Quantum Max Cut on a ring of 15 with third-neighbour bonds

On 15 qubits, hᵢⱼ = (1 − SWAPᵢⱼ)/2 projects on a singlet. Bound the top eigenvalue λ of Σ hᵢⱼ over the 30 edges 1–2, 1–4, 1–13, 1–15, 2–3, 2–5, 2–14, 3–4, 3–6, 3–15, 4–5, 4–7, 5–6, 5–8, 6–7, 6–9, 7–8, 7–10, 8–9, 8–11, 9–10, 9–12, 10–11, 10–13, 11–12, 11–14, 12–13, 12–15, 13–14, 14–15.

Bounds are rounded outwards (lower ones down, upper ones up). Percentages come from the printed bounds, and the share of λ that the cut achieves is rounded down.

Any state's score bounds λ from below. A maximum cut, {1,3,5,7,9,11,13,15} | {2,4,6,8,10,12,14}, misses 1–13, 1–15, 2–14, 3–15, and scores 26/2 as a product state. Singlets on the matching 1–15, 2–14, 3–6, 4–5, 7–10, 8–11, 9–12 leave 1/4 on the other edges, and score 7 + 23/4 = 12.75.

From above, a star of d edges has Σh ≤ (d+1)/2, so the positive parts of 2⟨h⟩ − 1 form a fractional matching. Its dual, yᵢ + yⱼ ≥ 1 with y = 1/2 on every vertex, gives λ ≤ (30 + 7.5)/2 = 18.75.

Squares of Hermitian operators are nonnegative, and expand by h² = h and {hᵢⱼ, hᵢₖ} = (hᵢⱼ + hᵢₖ − hⱼₖ)/2. Images are under the 30 symmetries generated by (1 2)(3 15)(4 14)(5 13)(6 12)(7 11)(8 10) and (1 15 14 13 12 11 10 9 8 7 6 5 4 3 2).
  (5 − 2(h₁,₂ + h₁,₄ + h₁,₁₃ + h₁,₁₅))² = 25 − 10(h₁,₂ + h₁,₄ + h₁,₁₃ + h₁,₁₅) − 2(h₂,₄ + h₂,₁₃ + h₂,₁₅ + h₄,₁₃ + h₄,₁₅ + h₁₃,₁₅), weight 1, 15 images
The weighted sum is ≥ 0, with constant 15×25 = 375. Dropping non-edges, each coefficient of −h should reach 20:
  15 edges like 1–2: 2×10 = 20
  15 edges like 1–4: 2×10 = 20
So λ ≤ 375/20 = 18.75.

Diagonalization certifies 17.2733 ≤ λ ≤ 17.2734. Measured from the lower end, the stars are 8.5% off and these squares 8.5%. At level k of a hierarchy, a semidefinite program finds the best sum of squares of degree-k polynomials in Paulis or swaps:
  Pauli level 1 (7 moments): λ ≤ 27.6057, 60% off
  swap level 1 (175 moments, 0.1 s): λ ≤ 17.9565, 4.0% off
  Pauli level 2 (175 moments, 0.3 s): λ ≤ 17.7626, 2.8% off

Uncertified ⟨h⟩ at swap level 1 (in brackets, one of several top eigenstates, symmetrized), for one edge of each symmetry class: 0.63 (0.62) on 1–2, 0.57 (0.53) on 1–4. The relaxation puts 31.871 on the 105 pairs within {1…15}, where a total spin ≥ 1/2 allows (15 − 1)(15 + 3)/8 = 31.5. That constraint alone gives 17.7678, closing 28% of the gap.

Total spin 15/2 scores 0. For each lower total spin S, the top eigenvalue, and its bound from swap level 1 with ⟨hS²⟩ = S(S+1)⟨h⟩ imposed:
  S = 13/2, irrep [14,1], dimension 15 − 1 = 14: x/2 ≈ 3.787, where x⁴ − 17x³ + 99x² − 233x + 181 = 0; bound 3.942
  S = 11/2, irrep [13,2], dimension 105 − 15 = 90: 7.246; bound 7.703
  S = 9/2, irrep [12,3], dimension 455 − 105 = 350: 10.236; bound 10.974
  S = 7/2, irrep [11,4], dimension 1365 − 455 = 910: 12.739; bound 13.538
  S = 5/2, irrep [10,5], dimension 3003 − 1365 = 1638: 14.743; bound 15.512
  S = 3/2, irrep [9,6], dimension 5005 − 3003 = 2002: 16.250; bound 16.922
  S = 1/2, irrep [8,7], dimension 6435 − 5005 = 1430: 17.273; bound 17.768
Only S = 1/2 has a bound reaching λ.

By the printed squares alone, the cut achieves 13/18.75 ≥ 69.3% of λ. With an integral matching the star formula would read (30 + 7)/2 = 18.5, which the squares miss but diagonalization confirms.